A spin-6 Bose gas with collision energies 0, 9, 3, 2, 3, 1, 3: bounds for all particle numbers

N bosons of spin f = 6 share one spatial mode, so each has 13 states. With n_F the number of pairs of total spin F = 0, 2, 4, 6, 8, 10, 12,
H = 9 n₂ + 3 n₄ + 2 n₆ + 3 n₈ + n₁₀ + 3 n₁₂.
Bound the ground-state energy E_N for every N, and the energy per pair e = lim 2E_N/N².

Bounds are rounded outwards (lower ones down, upper ones up), and the certificate's constant and x_F terms down. Pair fractions are rounded to sum to 1.

The energy per pair is linear in the fractions x_F of pairs with each F, and any condensate bounds it from above. In one Zeeman state the x_F are squared Clebsch–Gordan coefficients, and the energies are about 3 for |6⟩, 2.043 for |5⟩, 2.497 for |4⟩, 2.340 for |3⟩, 2.503 for |2⟩, 3.428 for |1⟩ and 2.915 for |0⟩. The lowest has x = (0, 0, 0, 0, 0, 11/23, 12/23). Among all superpositions of two Zeeman states, the following have the two lowest interior minima. The state √p |5⟩ + √(1 − p) |0⟩ has at most (47/23) p² + 2.9153 (1 − p)² + 3.1077 p(1 − p), which is at most 1.914 at p = 0.735. The state √p |3⟩ + √(1 − p) |−3⟩ has at most (915/391) p² + (915/391) (1 − p)² + 3.1742 p(1 − p), which is at most 1.964 at p = 1/2. Varying all 13 amplitudes gives e ≤ 1.643, with x ≈ (0.0769, 0, 0, 0.3746, 0, 0.3760, 0.1725).

For k = 1, …, 12, the rank-k multipole's square, N + 2 Σ R_k(F) n_F with the 6j symbol R_k(F) = 13{6 6 F; 6 6 k}, isn't negative. So G_k = Σ R_k(F) x_F ≥ −1/(N − 1), which tends to 0. Minimizing over the x_F under such conditions bounds e from below. Start from e ≥ 0 at x₀ = 1, and each time impose the violated one that gains most. Only the closest runners-up are named, and bounds come from the unrounded minima.
1. G₃ = (−308 x₀ − 184 x₂ + 19 x₄ + 140 x₆ + 58 x₈ − 132 x₁₀ + 121 x₁₂)/308 is −1 there. Imposing G₃ ≥ 0 gives e ≥ 1.375, at x₀ = 5/16 and x₆ = 11/16. In its place, G₁₁ (which was −1.0) would give 0.999, G₉ (which was −1.0) would give 0.962 and G₇ (which was −1.0) would give 0.783.
2. G₁ = (−42 x₀ − 39 x₂ − 32 x₄ − 21 x₆ − 6 x₈ + 13 x₁₀ + 36 x₁₂)/42 is −21/32 there. Imposing G₁ ≥ 0 gives e ≥ 1.553, at x₆ = 275/646, x₁₀ = 399/782 and x₁₂ = 28/437. In its place, G₅ (which was −0.43) would give 1.466, G₇ (which was −0.37) would give 1.460 and G₉ (which was −0.20) would give 1.448.
3. G₂ = (770 x₀ + 609 x₂ + 280 x₄ − 105 x₆ − 370 x₈ − 275 x₁₀ + 484 x₁₂)/770 is −0.2 there. Imposing G₂ ≥ 0 gives e ≥ 1.642, at x₀ ≈ 0.077, x₆ ≈ 0.375, x₁₀ ≈ 0.376 and x₁₂ ≈ 0.172. In its place, G₄ (which was −0.12) would give 1.642.
All 12 now hold. As Σ x_F = 1,
9 x₂ + 3 x₄ + 2 x₆ + 3 x₈ + x₁₀ + 3 x₁₂ ≥ 1.642 + 1.53 G₃ + 0.556 G₁ + 0.444 G₂ + 8.4371 x₂ + 1.5257 x₄ + 1.3626 x₈,
so for every N, 1.642 N(N − 1) − 2.53 N ≤ 2E_N ≤ 1.643 N(N − 1). This certificate is rounded.

Before rounding, the two sides agree within 10⁻⁵, so no condensate beats the best one found by more than that, while the mean over all pair states is 35/13. Unrounded, the best condensate has, for k ≤ 8, G₁ ≈ 0, G₂ ≈ 0, G₃ ≈ 0, G₄ ≈ 0, G₅ ≈ 0, G₆ ≈ 0.37, G₇ ≈ 0, G₈ ≈ 0.

At finite N, the bounds on E_N are:
N | ≥ (same certificate) | ≥ (linear program at this N) | ≤ (diagonalization) | ≤ (condensate)
4 | 4.7 | 6.0 | 7.3 | 9.9
5 | 10.0 | 11.2 | 14.3 | 16.5
6 | 17.0 | 18.0 | 21.5 | 24.7
8 | 35.8 | 36.0 | 42.3 | 46.1
9 | 47.7 | 47.7 | 55.6 | 59.2